An off-centre donor in a parabolic well and a parallel magnetic field

The confinement has ω_x = 0.25, and B = 0.5 lies along z. In effective atomic units and without spin, H = ½(p + A)² + 0.03125(x − 2)² − 1/r, with A = (0, ½x, 0). Enclose E, the lowest level with odd parity under z → −z, in the 3D continuum.

Bounds, including intermediate ones, are rounded outwards (lower ones down, upper ones up). Gaps and percentages come from the printed numbers.

Expanded, H = H₀ − 1/r with H₀ = ½p² + (5/32)x² − 0.125x + ½x p_y + 0.125. Its normal modes have Ω⁴ − 0.3125Ω² = 0, or Ω = 0 and 0.5590, and motion along z is free. So its spectrum in the sector starts at E₀ ≈ 0.2795.

By the diamagnetic inequality in the half-space z > 0, 0.345(p + A)² − 1/r ≥ −0.125/0.69. The rest of H is at least 0.1041, so E ≥ −0.0771. Giving 0.07p² to the attraction puts its level n = 2 at −0.125/0.14. Then H₀ − 0.07p² has Ω⁴ − 0.26875Ω² = 0, or Ω = 0 and 0.5184; and a classical minimum of −7/30, so it's at least 0.0258. Together, E ≥ −0.8671. From above, the trial function r e^(−λr) with nℓ, m = 2p, 0 has ⟨H⟩ = 0.5λ² − 0.5λ + 0.125 + (15/64)/λ², and λ = 0.99 gives E ≤ 0.3592.

To prove E ≥ ε, show that H − ε has no negative eigenvalue. For a share t of the kinetic energy, write H − ε = [t(p² + λ²)/2 − 1/r] + W. The bracket is diagonal in the Sturmians, which are Coulomb functions with the common exponent λ and ⟨1/r⟩ = 1. Its entries are tλn − 1, with n = radial nodes + ℓ + 1, so only the first few are negative. If W ≥ 0, then W ≥ WP(PWP)⁻¹PW for any projector P (Aronszajn), and with P on a few Sturmians that leaves a finite matrix. For one function φ, with w = ⟨s, Wφ⟩ on each Sturmian s, the determinant changes sign, so that one negative eigenvalue is lifted, if ⟨φ, Wφ⟩ + Σw²/(tλn − 1) < 0. Sturmians left out of a table have w = 0.

Take t = 0.12, λ = 3 and ε = −0.43. Then H₀ − 0.06p² has Ω⁴ − 0.275Ω² = 0, or Ω = 0 and 0.5244; and a classical minimum of −0.15, so it's at least 0.11220. That is at least ε + tλ²/2 = 0.11, so W ≥ 0. For the single Sturmian φ with nℓ, m = 2p, 0,
  Wφ = [5.28/r − 3.945 + (5/32)x² − 0.125x + ½x p_y]φ.
The table has each operator's element between s and φ at λ = 1. By scaling, w is their sum with the weights −3.945/3 = −1.315, 0.15625/3³ ≈ 0.0057870, −0.125/3² ≈ −0.013889 and 0.5/3 ≈ 0.16667, plus 5.28 for s = φ.
s (nℓ, m) | overlap | x² | x | x p_y | w | tλn − 1 | w²/(tλn − 1)
2p, 0 | 2 | 3 | 0 | 0 | 2.667 | −0.28 | −25.40
3p, 0 | −1 | −9/2 | 0 | 0 | 1.289 | 0.08 | 20.77
3d, 1 | 0 | 0 | −3√2/2 | 0 | 0.02946 | 0.08 | 0.011
3d, −1 | 0 | 0 | 3√2/2 | 0 | −0.02946 | 0.08 | 0.011
4p, 0 | 0 | 9√10/10 | 0 | 0 | 0.01647 | 0.44 | 6.2e-4
4d, 1 | 0 | 0 | √3/2 | 0 | −0.01203 | 0.44 | 3.3e-4
4d, −1 | 0 | 0 | −√3/2 | 0 | 0.01203 | 0.44 | 3.3e-4
4f, 2 | 0 | 2√3 | 0 | √3/2 | 0.1644 | 0.44 | 0.06143
4f, 0 | 0 | −6√10/5 | 0 | 0 | −0.02196 | 0.44 | 0.0011
4f, −2 | 0 | 2√3 | 0 | −√3/2 | −0.1243 | 0.44 | 0.03511
5p, 0 | 0 | −3√5/10 | 0 | 0 | −0.003882 | 0.8 | 1.9e-5
5f, 2 | 0 | −√6/2 | 0 | 0 | −0.007088 | 0.8 | 6.3e-5
5f, 0 | 0 | 3√5/5 | 0 | 0 | 0.007764 | 0.8 | 7.5e-5
5f, −2 | 0 | −√6/2 | 0 | 0 | −0.007088 | 0.8 | 6.3e-5
The last column and ⟨φ, Wφ⟩ = 2.667 add up to −1.8 < 0. That lifts the bracket's only negative entry, so E ≥ −0.43.

Now P takes all Sturmians with n ≤ N. The upper bound is Rayleigh–Ritz's in the same shells, with its own λ, and both are checked in interval arithmetic.
N | functions | λ | t | lower | upper | gap/binding | seconds, given λ
2 | 1 | 2.8 | 0.13 | −0.44 | 0.36 | 4.7 | 0.03
3 | 4 | 2.3 | 0.12 | −0.24 | 0.31 | 3.2 | 0.03
4 | 10 | 2.3 | 0.1 | −0.12 | 0.21 | 1.9 | 0.03
6 | 35 | 2 | 0.091 | −0.01 | 0.151 | 0.94 | 0.05
8 | 84 | 2 | 0.078 | 0.043 | 0.127 | 0.49 | 0.09
11 | 220 | 2 | 0.068 | 0.080 | 0.114 | 0.20 | 0.3
15 | 560 | 2 | 0.062 | 0.1005 | 0.1082 | 0.045 | 3
λ and t are only roughly tuned in each row, so a row can do worse than an earlier bound. With E₀ ≈ 0.27951, the binding energy obeys 0.1713 ≤ E₀ − E ≤ 0.1791, and relative gaps use its lower end. The earlier lower bounds fall short of the best upper one by 108% (diamagnetic inequality), 569% (shared kinetic energy) and 314% (one-function projection).

Keeping only the lowest angular momenta, at N = 11 and the same λ, with t searched afresh:
max ℓ | its weight in ψ at N = 15 (uncertified) | lower | upper
1 | 0.2847 | −0.66 | 0.34
2 | 0.2091 | −0.24 | 0.29
3 | 0.2013 | −0.08 | 0.188
4 | 0.1267 | −0.04 | 0.165
5 | 0.0826 | 0.018 | 0.140

The best Ritz function's moments (uncertified), with the first trial's in brackets, are ⟨1/r⟩ ≈ 0.296 (0.495), ⟨x²⟩ ≈ 3.15 (1.53), ⟨y²⟩ ≈ 2.40 (1.53), ⟨z²⟩ ≈ 13.2 (4.59), ⟨x⟩ ≈ 1.41 (0) and ⟨L_z⟩ ≈ −0.802 (0).

Other levels, bounded the same way:
sector | level | lower | upper | level − E ≥ | ≤
even in z | 1 | −0.31747 | −0.31743 | −0.42567 | −0.41793

Varying B:
B | E₀ | binding at least | at most
0.175 | 0.1526 | 0.14983 | 0.15068
0.35 | 0.2151 | 0.1618 | 0.1674
0.5 | 0.2795 | 0.1713 | 0.1791